A one-dimensional mixture of three Bose gases with contact repulsion

Spinless particles fill an infinite line, with ħ = 1, total density 1 and pair potentials λc δ(x − x′). We bound the ground-state energy per particle, E, at λ = 0.02, 0.1, 0.5 and 2.

Species | Density | Mass | c with A | c with B | c with C
A (boson) | 0.5 | 1 | 3 | 1 | 0
B (boson) | 0.4 | 1 | 1 | 8 | 4
C (boson) | 0.1 | 1 | 0 | 4 | 2

Bounds on E and e(γ) are rounded outwards (lower ones down, upper ones up). Gaps come from the printed numbers.

A Lieb–Liniger gas of density n, inverse mass μ and coupling g has the energy density μn³e(γ)/2, with γ = g/(μn). Here e rises from γ at weak coupling to π²/3, and is enclosed from its integral equation, at the unrounded γ. The lowest state of any symmetry is bosonic, so this is a lower bound for any set of species that share μ and g. Split H into such pieces, where the μ's of those that hold a species add to at most its 1/mass, and the g's of those that hold a pair to at most its λc. The pieces' energies add to a lower bound.

λ | Piece | n | μ | g | γ | e(γ) ≥ | Energy
0.02 | AB | 0.9 | 0.22 | 0.02 | 0.101 | 0.08804 | 0.007060
0.02 | BC | 0.5 | 0.27 | 0.04 | 0.296 | 0.2334 | 0.003939
0.02 | A | 0.5 | 0.78 | 0.04 | 0.103 | 0.08930 | 0.004353
0.02 | B | 0.4 | 0.51 | 0.1 | 0.490 | 0.3599 | 0.005874
So E ≥ 0.02122. Unused coupling: BC 0.04.
0.1 | AB | 0.9 | 0.25 | 0.1 | 0.444 | 0.33137 | 0.03020
0.1 | BC | 0.5 | 0.28 | 0.2 | 1.43 | 0.83279 | 0.01457
0.1 | A | 0.5 | 0.75 | 0.2 | 0.533 | 0.38625 | 0.01811
0.1 | B | 0.4 | 0.47 | 0.5 | 2.66 | 1.2585 | 0.01893
So E ≥ 0.0818. Unused coupling: BC 0.2.
0.5 | AB | 0.9 | 0.34 | 0.5 | 1.63 | 0.9156 | 0.1135
0.5 | BC | 0.5 | 0.33 | 1 | 6.06 | 1.926 | 0.0397
0.5 | A | 0.5 | 0.66 | 1 | 3.03 | 1.359 | 0.0561
0.5 | B | 0.4 | 0.33 | 2.5 | 18.9 | 2.697 | 0.0285
So E ≥ 0.237. Unused coupling: BC 1.
2 | AB | 0.9 | 0.56 | 2 | 3.97 | 1.577 | 0.3219
2 | BC | 0.5 | 0.44 | 3.99 | 18.1 | 2.675 | 0.0736
2 | A | 0.5 | 0.44 | 4 | 18.2 | 2.676 | 0.0736
2 | C | 0.1 | 0.56 | 0.01 | 0.179 | 0.1486 | 0.00004
So E ≥ 0.469. Unused coupling: BB 10.01, BC 4.01.

From above, a group of species shares one Lieb–Liniger wavefunction, with μ averaged over its particles and g over its pairs. Groups that overlap are independent, and add the mean field λc n n′ for each two of their species.

λ | Group | n | μ | g | γ | e(γ) ≤ | Energy
0.02 | A | 0.5 | 1 | 0.06 | 0.120 | 0.10330 | 0.006456
0.02 | BC | 0.5 | 1 | 0.1296 | 0.259 | 0.20754 | 0.012971
Mean field adds 0.004000, so E ≤ 0.02343.
0.1 | A | 0.5 | 1 | 0.3 | 0.600 | 0.4259 | 0.02662
0.1 | BC | 0.5 | 1 | 0.648 | 1.30 | 0.7762 | 0.04851
Mean field adds 0.02000, so E ≤ 0.0952.
0.5 | A | 0.5 | 1 | 1.5 | 3.00 | 1.353 | 0.0846
0.5 | BC | 0.5 | 1 | 3.24 | 6.48 | 1.981 | 0.1238
Mean field adds 0.1000, so E ≤ 0.309.
2 | A | 0.5 | 1 | 6 | 12.0 | 2.435 | 0.1522
2 | BC | 0.5 | 1 | 12.96 | 25.9 | 2.839 | 0.1774
Mean field adds 0.4000, so E ≤ 0.730.

Method | λ = 0.02 | λ = 0.1 | λ = 0.5 | λ = 2
E ≥, pieces of one species (0.07 s per λ) | 0.01630 | 0.0607 | 0.159 | 0.249
E ≥, pieces of up to two species (0.05 s) | 0.02122 | 0.0818 | 0.237 | 0.469
E ≥, pieces of up to three species (0.05 s) | 0.02122 | 0.0818 | 0.237 | 0.469
E ≤, all independent | 0.02351 | 0.0968 | 0.340 | 0.970
E ≤, one group | 0.02504 | 0.1101 | 0.408 | 0.927
E ≤, all apart | 0.03948 | 0.1638 | 0.537 | 1.061
E ≤, best grouping | 0.02343 | 0.0952 | 0.309 | 0.730
best gap/upper bound | 9.4% | 14% | 23% | 36%